Sturmian bounds for H₈⁷⁺ as a piece of the triangular lattice

Nuclei 1–8, each of charge 1, are fixed in the xy plane at (0,3), (2,1), (2,3), (3,0), (3,2), (4,1), (4,3) and (6,3), with x in units of 0.75 and y in units of 0.75√3. An electron in ℝ³, at distances r₁, …, r₈ from them, has H = −½Δ − 1/r₁ − … − 1/r₈ in atomic units. We enclose its ground energy E.

Bounds are rounded outwards (lower ones down, upper ones up), and the ratios Mv/v up for E's lower bound and down for its upper one. Gaps and percentages of −E come from the printed bounds.

The point group C₂v makes the sites within {1,8}, {2,6} and {3,7} equivalent. The table gives the distances Rᵢⱼ, the potential of the other charges Zⱼ, and ⟨H⟩ (rounded up) in each nucleus's own 1s orbital. Distances, overlaps and matrices are shown rounded, but used unrounded.
site | to 1 | to 2 | to 3 | to 4 | to 5 | to 6 | to 7 | to 8 | Σ Zⱼ/Rᵢⱼ | 1s energy
1 | 0 | 3 | 1.5 | 4.5 | 2.60 | 3.97 | 3 | 4.5 | 2.41 | −2.81
2 | 3 | 0 | 2.60 | 1.5 | 1.5 | 1.5 | 3 | 3.97 | 3.30 | −3.53
3 | 1.5 | 2.60 | 0 | 3.97 | 1.5 | 3 | 1.5 | 3 | 3.30 | −3.53
4 | 4.5 | 1.5 | 3.97 | 0 | 2.60 | 1.5 | 3.97 | 4.5 | 2.67 | −2.99
5 | 2.60 | 1.5 | 1.5 | 2.60 | 0 | 1.5 | 1.5 | 2.60 | 3.82 | −3.96
Site 5 gives E ≤ −3.96, and merging all 8 units of charge gives E ≥ −32.

In the inner product of −½Δ + k²/2, k/rᵢ = Σₙ Pᵢₙ/n, where Pᵢₙ projects on the n² Sturmians of shell n about site i (hydrogen orbitals, all with exponent k). So H ≥ −k²/2 exactly when K = Σ ZᵢPᵢₙ/n is at most k (Birman–Schwinger). Past shell N, replacing 1/n by 1/(N+1) raises K and gives a lower bound on E, while replacing it by 0 gives an upper bound. As Σₙ Pᵢₙ = 1, either leaves a finite matrix.

For N = 1, K ≤ 4 + ½Σ ZᵢPᵢ₁, and that sum's nonzero eigenvalues are those of Mᵢⱼ = S(Rᵢⱼ)Zⱼ, with the overlap S(R) = (1+kR)e^(−kR). For a positive v, the top one lies between the least and greatest (Mv)ᵢ/vᵢ (Collatz–Wielandt). At k = 4.6, S(1.5) = 0.0080 and the rest are under 0.0005. With v = 1 the greatest ratio is 1.033. So K ≤ 4 + 1.033/2 ≤ 4.6, and E ≥ −10.58.
For the upper bound, K ≥ Σ ZᵢPᵢ₁. At k = 1.8, S(1.5) = 0.249, S(2.60) = 0.053, S(3) = 0.029, S(3.97) = 0.0064 and S(4.5) = 0.0028. Here are M, with its columns summed over equivalent sites, and a v:
M | 1,8 | 2,6 | 3,7 | 4 | 5 | v | Mv/v
1 | 1.003 | 0.035 | 0.278 | 0.003 | 0.053 | 4 | 1.983
2 | 0.035 | 1.249 | 0.082 | 0.249 | 0.249 | 11 | 1.810
3 | 0.278 | 0.082 | 1.249 | 0.006 | 0.249 | 10 | 1.802
4 | 0.006 | 0.497 | 0.013 | 1 | 0.053 | 7 | 1.908
5 | 0.106 | 0.497 | 0.497 | 0.053 | 1 | 14 | 1.802
So K reaches 1.802 ≥ 1.8, and E ≤ −1.62.

More shells, with k tuned, give these bounds in interval arithmetic. Only functions invariant under C₂v are needed, as the ground state is positive.
N | functions | tail 8/(N+1) | lower | upper | gap/(−E) | time
1 | 5 | 4 | −10.2 | −1.6 | 201% | 40 ms
2 | 18 | 8/3 | −5.92 | −2.48 | 80% | 40 ms
3 | 44 | 2 | −4.78 | −3.18 | 37% | 30 ms
4 | 86 | 8/5 | −4.45 | −3.70 | 17% | 50 ms
6 | 236 | 8/7 | −4.32 | −4.19 | 3.0% | 0.1 s
8 | 500 | 8/9 | −4.301 | −4.271 | 0.70% | 0.3 s
12 | 1498 | 8/13 | −4.2942 | −4.2862 | 0.19% | 2.8 s
13 | 1869 | 4/7 | −4.2936 | −4.2872 | 0.15% | 5.8 s
From N = 8 to 13 the gap falls like N^−3.2. The upper bound passes site 5's −3.96 by N = 6. An uncertified Ritz calculation in 344 Gaussians gives −4.2913.

A cut only misprices the weight beyond it. Here, uncertified, are the N = 13 trial state's weights ⟨Pᵢₙ⟩ in percent, the Gaussians' ⟨1/rᵢ⟩ = −∂E/∂Zᵢ, and the same derivative of the N = 2 lower bound.
site | n=1 | 2 | 3 | 4 | 5 | 6 | 7 | n>7 | ⟨1/rᵢ⟩ | at N=2
1 | 0.4 | 2.5 | 9.9 | 22.7 | 29.6 | 21.3 | 7.8 | 5.8 | 0.385 | 1.01
2 | 11.3 | 23.3 | 30.0 | 21.7 | 9.0 | 2.6 | 0.8 | 1.3 | 0.721 | 1.46
3 | 9.6 | 20.6 | 29.4 | 23.2 | 10.5 | 3.9 | 1.2 | 1.6 | 0.681 | 1.22
4 | 1.4 | 6.0 | 15.8 | 23.4 | 22.1 | 16.0 | 8.8 | 6.5 | 0.433 | 1.20
5 | 41.0 | 36.4 | 17.1 | 4.0 | 0.9 | 0.1 | 0.1 | 0.4 | 1.17 | 1.67
So ⟨−½Δ⟩ ≈ −4.291 + 2×0.385 + 2×0.721 + 2×0.681 + 0.433 + 1.17 ≈ 0.89. Cutting only some sites from 8 shells to 2 drops the lower bound from −4.301 to −4.827 for {1,8} (12% of −E), −4.579 for {3,7} (6.5%), −4.532 for {2,6} (5.4%), −4.528 for {4} (5.3%) and −4.316 for {5} (0.35%).

Taking one nucleus away, with the others fixed, releases its repulsion less the rise in E:
removed | N | new E | repulsion lost | net energy released
1 | 8 | [−3.933, −3.909] | [2.4146, 2.4147] | [2.030, 2.061]
2 | 8 | [−3.720, −3.691] | [3.3035, 3.3036] | [2.700, 2.737]
3 | 8 | [−3.750, −3.719] | [3.3035, 3.3036] | [2.728, 2.767]
4 | 11 | [−3.9079, −3.8998] | [2.6666, 2.6667] | [2.272, 2.288]
5 | 11 | [−3.356, −3.344] | [3.8213, 3.8214] | [2.871, 2.891]
Losing nucleus 5 provably releases most among these.